Lehmann's bounds on two ¹A₁ levels of Li₃⁷⁺ (isosceles triangle with apex angle 30°, R = 0.8 bohr)

Two electrons move in the continuum around fixed nuclei: Li(1) and Li(3) are each a distance R from Li(2), at an angle of 30°, where R = 0.8. In atomic units Ĥ = h₁ + h₂ + 1/r₁₂, with h = −∇²/2 − 3/r_Li(1) − 3/r_Li(2) − 3/r_Li(3). Energies omit the nuclear repulsion, 9/0.4141 + 2·9/0.8 ≈ 44.23. The point group is C2v, with Li(1) at (0, 0.21, −0.26), Li(2) at (0, 0, 0.52) and Li(3) at (0, −0.21, −0.26). In the sector ¹A₁ (totally symmetric), the levels are E₀ ≤ E₁ ≤ …, with each multiplet counted once. Enclose the lowest few together.

Energy bounds are rounded outwards (lower ones and ρ down, upper ones up), and certified gaps are rounded up. The height above E₀ and its percentage come from the printed bounds.

The states of h below −1.86 are counted by the eigenvalues above 1 of its Birman–Schwinger kernel. Expanding that in 1950 Sturmians, with a bound on the rest, shows that eigenvalue number 31 is at most 0.968, so there are only 30: 13×a₁ + 7×b₂ + 7×b₁ + 3×a₂. Gaussian orbitals |i⟩ approximate those, and 4×a₁ + 2×b₂ + 2×b₁ + a₂ more allow for correlation. Bounds on their residuals prove h ≥ Σ eᵢ|i⟩⟨i| − 1.86(1 − P), where P projects on all 39. These are the main ones used below, with their radius about the centre of charge, their mean inverse distance from each kind of centre (which shows where they sit) and their e:

orbital | √⟨r²⟩ | ⟨1/r_Li(1)⟩ | ⟨1/r_Li(2)⟩ | e
1a₁ | 0.465 | 3.15 | 1.52 | −16.179
2a₁ | 0.673 | 1.57 | 3.14 | −10.811
3a₁ | 1.2 | 1.26 | 0.89 | −6.089
4a₁ | 1.1 | 1.14 | 1.28 | −5.058
5a₁ | 1.6 | 0.81 | 1.06 | −4.438
6a₁ | 1.4 | 0.88 | 0.81 | −4.125

Without repulsion a configuration has its bare energy, the sum of its e. A state with an electron outside P is only known to lie above −16.179 − 1.86 = −18.039, a ceiling on every bound from these orbitals. Bazley's projection restores part of the repulsion: by Cauchy–Schwarz, 1/r₁₂ is at least the operator that is (Q r₁₂ Q)⁻¹ on a set Q of configurations and 0 elsewhere, so that replacement lowers every level.

Alone in Q, a configuration is lifted by 1/⟨r₁₂⟩, which is less than its true ⟨1/r₁₂⟩, while the others stay at their bare energies. The lowest few are:

sector | configuration | bare | ⟨r₁₂⟩ | bare + 1/⟨r₁₂⟩ | ⟨1/r₁₂⟩
¹A₁ | (1a₁)² | −16.179 − 16.179 = −32.358 | 0.5572 | −30.56 | 2.37
¹A₁ | 1a₁ 2a₁ | −16.179 − 10.811 = −26.990 | 0.7377 | −25.63 | 1.81
¹A₁ | 1a₁ 3a₁ | −16.179 − 6.089 = −22.268 | 1.099 | −21.36 | 1.27
¹A₁ | (2a₁)² | −10.811 − 10.811 = −21.622 | 0.7331 | −20.26 | 1.94
¹A₁ | 1a₁ 4a₁ | −16.179 − 5.058 = −21.237 | 1.106 | −20.33 | 1.17
¹A₁ | 1a₁ 5a₁ | −16.179 − 4.438 = −20.617 | 1.580 | −19.98 | 0.834
¹A₁ | 1a₁ 6a₁ | −16.179 − 4.125 = −20.304 | 1.357 | −19.57 | 0.889

That projection supplies a ρ ≤ Eₙ. Take the lowest n Ritz functions ψ of K correlated Gaussians, with upper bounds λ and residuals r = (Ĥ − λ)ψ. If their matrix of (Ĥ − x)(Ĥ − ρ) has k negative eigenvalues, then at least k levels lie between x and ρ, so Eₙ₋ₖ > x. That is Lehmann's bound. Even with half its kinetic energy, h is certified to stay above −23. So with T the electrons' kinetic energy and any s > 0, Ĥ + c ≥ (T + s)/2 for c = 46 + s/2. Dividing the product by Ĥ + c gives a weighted bound, in which (ρ + c)μ takes the place of ‖r‖² when x is near λ, for a certified μ ≥ 2⟨r|(T + s)⁻¹|r⟩. For comparison, "one by one" estimates the gap from applying that to single functions from the top down, each taking as its ρ the better of the result for the level above and Bazley's bound on it.

¹A₁ has 17·18/2 (a₁⊗a₁) + 9·10/2 (b₂⊗b₂) + 9·10/2 (b₁⊗b₁) + 4·5/2 (a₂⊗a₂) = 253 configurations. With Q made from the lowest orbitals:

orbitals | size of Q | E₀ ≥ | E₁ ≥ | E₂ ≥
1 | 1 | −30.564 | −26.990 | −22.268
2 | 3 | −30.514 | −25.568 | −22.268
3 | 4 | −30.487 | −25.567 | −22.268
4 | 5 | −30.479 | −25.567 | −22.268
6 | 12 | −30.433 | −25.548 | −21.307
9 | 21 | −30.421 | −25.500 | −21.300
13 | 34 | −30.412 | −25.499 | −21.295
30 | 153 | −30.388 | −25.478 | −21.240
34 | 187 | −30.368 | −25.438 | −21.238
39 | 253 | −30.241 | −25.352 | −21.142

Take n = 2, ρ = −21.142, s = 10 and c = 51. In brackets is each Ritz value's gap to its weighted lower bound, with both rounded outwards:

K | λ₀ | λ₁ | seconds
8 | −29.990 (0.687) | −25.082 (2.056) | 0.4
16 | −30.066 (0.174) | −25.190 (0.705) | 0.8
32 | −30.085 (0.039) | −25.230 (0.135) | 1.9
64 | −30.0893 (0.0066) | −25.237 (0.019) | 5.4
128 | −30.09003 (0.00071) | −25.2383 (0.0023) | 17
256 | −30.090102 (0.000073) | −25.23844 (0.00025) | 68

At K = 256, the certified gaps compare with the estimates from the matrix's diagonal alone:

level | ‖r‖²/(ρ − λ) | unweighted gap | μ(ρ + c)/(ρ − λ) | weighted gap | one by one
E₀ | 0.974/8.948102 ≈ 0.11 | 0.11 | 2.16×10⁻⁵·29.858/8.948102 ≈ 7.2×10⁻⁵ | 0.000073 | 0.00011
E₁ | 1.38/4.09644 ≈ 0.34 | 0.34 | 3.25×10⁻⁵·29.858/4.09644 ≈ 0.00024 | 0.00025 | 0.00024

level | leading configurations (uncertified) | best enclosure | height above E₀
E₀ | (1a₁)² 98% | [−30.090175, −30.090102] | —
E₁ | 1a₁ 2a₁ 98% | [−25.23869, −25.23844] | [4.851412, 4.851735] (±0.0033%)